A Delsarte–Yudin test of the axes through a cyclic code of length 12 and dimension 6 over GF(2) as a ground state of 1/r⁴ on ℝP¹¹

N = 32 undirected axes in ℝ¹² act as classical particles. Two at an angle θ have the distance r = sin θ. The energy E sums 1/r⁴ over all 496 pairs, and E₀ is its minimum. The candidate is the axes through the sequences of length 12 over GF(2) that obey the linear recurrence with characteristic polynomial z⁶ + z⁵ + z⁴ + z² + z + 1, with each symbol replaced by ±1 and the whole vector normalized.

Bounds are rounded outwards (lower ones down, upper ones up). Unlike other decimals, differences from a bound (also as percentages) use its printed value.

Words that differ in w places have the inner product 1 − (1/6)w. The code is linear, and listing it gives each word's partners as 4 at w = 3, 3 at w = 4, 12 at w = 5, 24 at w = 6, 12 at w = 7, 3 at w = 8, 4 at w = 9, 1 at w = 12. Opposite points share an axis, so the counts at ± each inner product are added and halved.

With t = cos²θ, a pair has f(t) = 1/(1 − t)². The zonal polynomials of ℝP¹¹ are P₁ = (12t − 1)/11, P₂ = (224t² − 84t + 3)/143, P₃ = (384t³ − 288t² + 48t − 1)/143, … Decimals are calculated from unrounded values, and then rounded.
t | partners n | f | P₁ | P₂ | P₃
0 | 12 | 1 | −1/11 | 3/143 | −1/143
1/36 | 12 | 1296/1225 | −2/33 | 68/11583 | 29/34749
1/9 | 3 | 81/64 | 1/33 | −289/11583 | 317/34749
1/4 | 4 | 16/9 | 2/11 | −4/143 | −1/143
So E/N = ½ Σ n f = 17.8017. The candidate's structure factors S_k = 1 + Σ n P_k are S₁ = 0, S₂ = 4384/3861, S₃ = 10720/11583, so it's a 1-design. Any configuration's S_k are sums of squares, and for h = Σ c_k P_k,
2E/N = 32c₀ − h(1) + Σ n (f − h) + Σ_(k≥1) c_k S_k.
A bound needs h ≤ f and c₁, c₂, … ≥ 0.

Interpolating f at its own 0, 1/36, 1/36, 1/9, 1/9, 1/4, 1/4 gives Newton coefficients 1, 2556/1225, 138672/42875, 853659/171500, 7.10616, 11.8553, 813807/42875, and h = 1.26559 + 4.2268 P₁ + 8.16546 P₂ + 10.2113 P₃ + 8.08094 P₄ + 3.69375 P₅ + 0.748393 P₆. It proves E₀/N ≥ 2.05, and misses the candidate by (c₂S₂ + c₃S₃ + c₄S₄ + c₅S₅ + c₆S₆)/2 ≈ 16.

With S₁ = 0 the 31 partners have the mean t = 5/93, so Jensen's inequality suggests a tangent there. At t = 5/93, f = 8649/7744 and f′ = 804357/340736, so the tangent is h = 147033/123904 + (268119/123904) P₁. The slack f − h = (8649/340736)(t − 5/93)²(137 − 93t)/(1 − t)² is nonnegative on [0, 1). Hence E₀/N ≥ (32c₀ − h(1))/2 = (32 × 147033/123904 − 25947/7744)/2, and
17.311 ≤ E₀/N ≤ 17.802.

These bounds differ by 0.491, which is 26% of the 1.88 saved over random positions. Of the slack, 12.3% comes from t = 0, 3.0% from t = 1/36, 4.1% from t = 1/9 and 80.6% from t = 1/4. The candidate is not a ground state: numerical descent reaches a verified E/N ≤ 17.332, which is below the candidate's E/N by 0.470, or 96% of the gap. So 17.311 ≤ E₀/N ≤ 17.332.